Closed-walk bounds for the Γ-matrix Kitaev model on the pendant-spin CdSO₄ net, K = (3, 2, 3)

Spins 3/2, each with five anticommuting Hermitian matrices Γ that square to 1, sit on the infinite CdSO₄ net with one extra site hanging from every site. Its 3D cell has four sites (A1, A2, B1, B2), and A1(1,0,0) is A1 shifted by (1,0,0) cells. Each cell's six bonds form three symmetry classes:
class 1, K₁ = 3: A1–A1(1,0,0), A2–A2(0,1,0) (making chains)
class 2, K₂ = 2: A1–A2, A1–A2(0,0,1) (making chains)
class 3, K₃ = 3: A1–B2, A2–B1 (to the pendant sites, making dimers)
A site uses a different Γ for each of its bonds in H = Σ K ΓᵢΓⱼ. Bound the ground-state energy per site, e, without assuming a flux sector.

Bounds are rounded outwards (lower ones down, upper ones up). Gaps come from the printed bounds.

Kitaev's mapping turns H into free Majorana fermions with conserved bond signs uᵢⱼ = −uⱼᵢ = ±1. For the best signs, e = −⟨|ε|⟩/2, averaged over the eigenvalues ε of Mᵢⱼ = iKuᵢⱼ. Row sums show |ε| ≤ 13. The moments μₙ = ⟨εⁿ⟩ count closed walks, and odd loops cancel against their reverses. Let w₁, w₂, w₃, w₄ be the mean product of iu around these loops, from −1 (π flux) to 1:
w₁: A1–A2–A2(0,1,0)–A1(0,1,0)–A2(0,1,1)–A2(0,0,1), two hexagons a cell
w₂: A1–A1(1,0,0)–A2(1,0,0)–A2(1,1,0)–A1(1,1,0)–A1(0,1,0)–A2(0,1,1)–A2(0,0,1), four octagons a cell
w₃: A1–A2–A2(0,1,0)–A1(0,1,0)–A1(1,1,0)–A2(1,1,0)–A2(1,0,0)–A1(1,0,0), two octagons a cell
w₄: A1–A2–A2(0,1,0)–A2(0,2,0)–A1(0,2,0)–A2(0,2,1)–A2(0,1,1)–A2(0,0,1), two octagons a cell
With ΣK² = 35 at A1 and 9 at B1,
  μ₂ = 22
  μ₄ = 1128
  μ₆ = 71866 + 864w₁
  μ₈ = 5018432 + 202752w₁ + 20736w₂ + 10368w₃ + 10368w₄
  μ₁₀ = 369602622 + 30841920w₁ + 5909760w₂ + 2954880w₃ + 2954880w₄ + 1254240v
where −1 ≤ v ≤ 1 averages the 32 further loops a cell that 10 steps can trace.

Cauchy–Schwarz gives e ≥ −√μ₂/2 ≥ −2.3453. An even polynomial that touches t = |ε| from above at 3 and 8 uses more:
  83520 + 13465t² − 170t⁴ + t⁶ − 63888t = (t − 3)²(t − 8)²(145 + 22t + t²) ≥ 0.
Averaging gives 63888⟨|ε|⟩ ≤ 259856 + 864w₁, which is at most 260720, at w₁ = 1. So e ≥ −16295/7986 > −2.0405.

For a trial sector, take u = 1 along each bond as listed, but −1 on A2(0,1,0)–A2(0,2,0), repeated by (1,1,0), (1,−1,0) and (0,0,1). Then w₁ = 1, w₂ = −1, w₃ = −1 and w₄ = 1, and this sector has μ₄ = 1128 and μ₆ = 72730. Hölder's inequality gives e ≤ −√(μ₂³/μ₄)/2 ≤ −1.5362, and polynomials under |ε| of degree 8, 12 and 32 give −1.7358, −1.8115 and −1.9269. An uncertified band sum is −1.9393.

Any even polynomial above |ε| on [0, 13] bounds e from below once every loop is given its worst flux. A linear program picks one of each degree, and Sturm's theorem checks it. The last two columns describe the uncertified optimum, and like the gap they use the loop relations.
degree | loop types | e ≥ | with loop relations | relative gap to −1.9269 | touches at t | w₁, w₂, w₃, w₄
2 | 0 | −2.3453 | −2.3453 | 22% | 4.7 | –
4 | 0 | −2.2262 | −2.2262 | 16% | 4.2, 13.0 | –
6 | 1 | −2.0379 | −2.0379 | 5.8% | 2.8, 8.2 | 1
8 | 4 | −2.0207 | −2.0195 | 4.8% | 2.6, 7.9, 13.0 | 1, −1, −1, 1
10 | 11 | −1.9784 | −1.9782 | 2.7% | 2.1, 6.7, 9.4 | 1, 1, 1, 1
12 | 32 | −1.9738 | −1.9717 | 2.3% | 2.0, 6.5, 9.2, 13.0 | 1, 1, 1, 1
14 | 133 | −1.9607 | −1.9575 | 1.6% | 1.8, 5.4, 8.0, 9.8 | 0.62, 0.62, 0.62, 0.62
Two loops of type 1 merge into one of type 4, whose sign is their product. That relation requires 2w₁ − w₄ ≤ 1. Without the relations, the optimum at degree 8 has w₁ = 1 and w₄ = −1, which makes the left side 3.

The best lower bound is the table's entry for degree 14 with loop relations, from a separate polynomial that isn't printed. So −1.9575 ≤ e ≤ −1.9269. The 0.0306 between the bounds is too wide for this energy argument to fix the sign of w₁, w₂ or w₃. Only w₁, w₂ and w₃ were tested in this way.